Lowest level of a quantum-well structure with 450 meV barriers

In this cross-section the outer rectangles reach to infinity. The inner columns are 4, 3 and 3 nm wide, and the inner rows, from the top, 6, 3 and 6 nm high.

  1    2    3   [4]   5
  6   [7]  [8]  [9]  10
 11  [12]  13  [14]  15
[16] [17] [18] [19]  20
 21   22  [23]  24   25

Brackets mark the well material, with V = 0 and effective mass m = 0.025. Elsewhere V = 450 meV and m = 0.067. Bound the lowest level E of −∇·c∇ + V in the plane, where c = (38.1/m) meV·nm², and its binding energy below the continuum of the quantum wells. Then bound the probabilities of some well-occupied rectangles.

Bounds, including those on the binding energy and probabilities, are rounded outwards (lower ones down, upper ones up). Gaps, binding energies and the probabilities' ranges come from the printed bounds.

In meV and nm, c = 1524 in the well and 568.7 outside. Motion along any one column or row costs at least that line's one-dimensional lowest level ε.

line | well widths | ε ≥
column 1, 6, 11, 16, 21 | 6 nm | 112.2
column 2, 7, 12, 17, 22 | 15 nm | 34.5
column 3, 8, 13, 18, 23 | 6 nm and unbounded | 0
column 4, 9, 14, 19, 24 | unbounded | 0
column 5, 10, 15, 20, 25 | no well | 450
row 1, 2, 3, 4, 5 | 3 nm | 216.4
row 6, 7, 8, 9, 10 | 10 nm | 60.6
row 11, 12, 13, 14, 15 | 4 nm and 3 nm | 165.4
row 16, 17, 18, 19, 20 | unbounded | 0
row 21, 22, 23, 24, 25 | 3 nm | 216.4

The outermost lines put the continuum's edge between 112.271 and 112.272. With ε as the potential along the other axis, and the smaller c throughout, the adiabatic bound is E ≥ 42.8 by columns and 58.3 by rows. Hard walls around a 6 nm strip give E ≤ 1524×π²/36 ≤ 417.9, too high to show binding.

Hersch's method gives each shared border its own number p, and adds p∫ψ² over that border to the energy on one side and −p∫ψ² on the other, which changes nothing in total. Each rectangle then separates into intervals with these Robin coefficients at their ends (c∂ψ/∂n + pψ = 0), and E is at least the lowest rectangle's level. The table gives each interval's two coefficients and its ground state, with rounded constants and coordinates measured within the rectangle, and adds up the exact levels, each rounded down.

rectangle | x ends: ground state | y ends: ground state | level ≥
1 | (open, −300): exp(0.528x) | (−320, open): exp(−0.563y) | 450 − 158.3 − 180.1 = 111.6
2 | (300, −10): sin(0.261x + 0.46) | (−460, open): exp(−0.809y) | 450 + 38.7 − 372.2 = 116.5
3 | (10, −160): cosh(0.351x + 0.050) | (−390, open): exp(−0.686y) | 450 − 70.1 − 267.5 = 112.4
4 | (160, 430): cos(0.335x − 0.30) | (−320, open): exp(−0.210y) | 170.7 − 67.2 = 103.5
5 | (−430, open): exp(−0.756x) | (−100, open): exp(−0.176y) | 450 − 325.2 − 17.6 = 107.2
6 | (open, −450): exp(0.791x) | (−30, 320): sin(0.163(6−y) + 0.28) | 450 − 356.2 + 15.0 = 108.8
7 | (450, 40): cos(0.246x − 0.88) | (−130, 460): sin(0.0847(6−y) + 0.27) | 92.0 + 10.9 = 102.9
8 | (−40, 130): cos(0.128x + 0.20) | (180, 390): cos(0.223y − 0.49) | 25.0 + 75.9 = 100.9
9 | (−130, 450): sin(0.192(3−x) + 0.58) | (40, 320): cos(0.172y − 0.15) | 56.2 + 45.2 = 101.4
10 | (−450, open): exp(−0.791x) | (−20, 100): sin(0.116(6−y) + 0.58) | 450 − 356.2 + 7.6 = 101.4
11 | (open, −190): exp(0.334x) | (−390, 30): cosh(0.703(3−y) + 0.075) | 450 − 63.5 − 281.4 = 105.1
12 | (190, 250): cos(0.256x − 0.45) | (−100, 130): sin(0.0308(3−y) + 0.35) | 99.7 + 1.4 = 101.1
13 | (−250, −160): cosh(0.551(3−x) − 0.56) | (−240, −180): cosh(0.552(3−y) − 0.65) | 450 − 173.0 − 173.6 = 103.4
14 | (160, 440): cos(0.337x − 0.30) | (−160, −40): cosh(0.217(3−y) − 0.12) | 172.9 − 71.7 = 101.2
15 | (−440, open): exp(−0.774x) | (−40, 20): cosh(0.121(3−y) + 0.30) | 450 − 340.5 − 8.4 = 101.1
16 | (open, −100): exp(0.0656x) | (440, 390): cos(0.266y − 0.83) | −6.6 + 107.5 = 100.9
17 | (100, 70): cos(0.164x − 0.38) | (370, 100): cos(0.200y − 0.88) | 40.8 + 60.8 = 101.6
18 | (−70, 170): cos(0.125x + 0.35) | (320, 240): cos(0.226y − 0.75) | 23.9 + 77.9 = 101.8
19 | (−170, 460): sin(0.158(3−x) + 0.48) | (290, 160): cos(0.204y − 0.75) | 38.0 + 63.5 = 101.5
20 | (−460, open): exp(−0.809x) | (310, 40): sin(0.240y + 0.41) | 450 − 372.2 + 32.7 = 110.5
21 | (open, −10): exp(0.0176x) | (open, −440): exp(0.774y) | 450 − 0.2 − 340.5 = 109.3
22 | (10, −230): cosh(0.429x + 0.041) | (open, −370): exp(0.651y) | 450 − 104.8 − 240.8 = 104.4
23 | (230, 330): cos(0.334x − 0.42) | (open, −320): exp(0.210y) | 169.5 − 67.2 = 102.3
24 | (−330, 310): cosh(0.581(3−x) + 1.7) | (open, −290): exp(0.510y) | 450 − 192.3 − 147.9 = 109.8
25 | (−310, open): exp(−0.545x) | (open, −310): exp(0.545y) | 450 − 169.0 − 169.0 = 112.0

Hence E ≥ 100.9, set by rectangles 8 and 16. Subdividing tightens this. Each row below uses the optimal p on its grid for the lower bound, and Rayleigh–Ritz with piecewise biquadratic functions for the upper one. Those end in exponential tails.

parts per inner side | per open side | numbers p | lower | upper | gap/binding | time
1 | 1 | 40 | 102.0 | 122.6 | 332% | 9 ms
2 | 2 | 180 | 105.0 | 107.0 | 32% | 20 ms
4 | 4 | 760 | 105.76 | 106.12 | 5.8% | 0.1 s
8 | 8 | 3120 | 105.978 | 106.068 | 1.4% | 0.5 s
16 | 17 | 13284 | 106.039 | 106.063 | 0.39% | 3.4 s

It binds by 6.208 to 6.233 meV (the table divides by the first), where the adiabatic bound allows 54.0 and the certificate 11.4.

Add a potential ±v where the ground state has probability P. As a trial state it gives E(±v) ≤ E ± vP, so with E ≤ 106.063, Hersch's lower bounds on E(+v) and E(−v) confine P.

place | v | E(+v) ≥ | E(−v) ≥ | proved range of P | best trial state
16 | 2 | 106.588 | 105.316 | 26.2% to 37.4% | 31.9%
17 | 5 | 106.843 | 105.075 | 15.6% to 19.8% | 17.6%
18 | 5 | 106.487 | 105.446 | 8.4% to 12.4% | 10.4%
12 | 5 | 106.295 | 105.652 | 4.6% to 8.3% | 6.4%
the barrier | 5 | 106.522 | 105.429 | 9.1% to 12.7% | 10.9%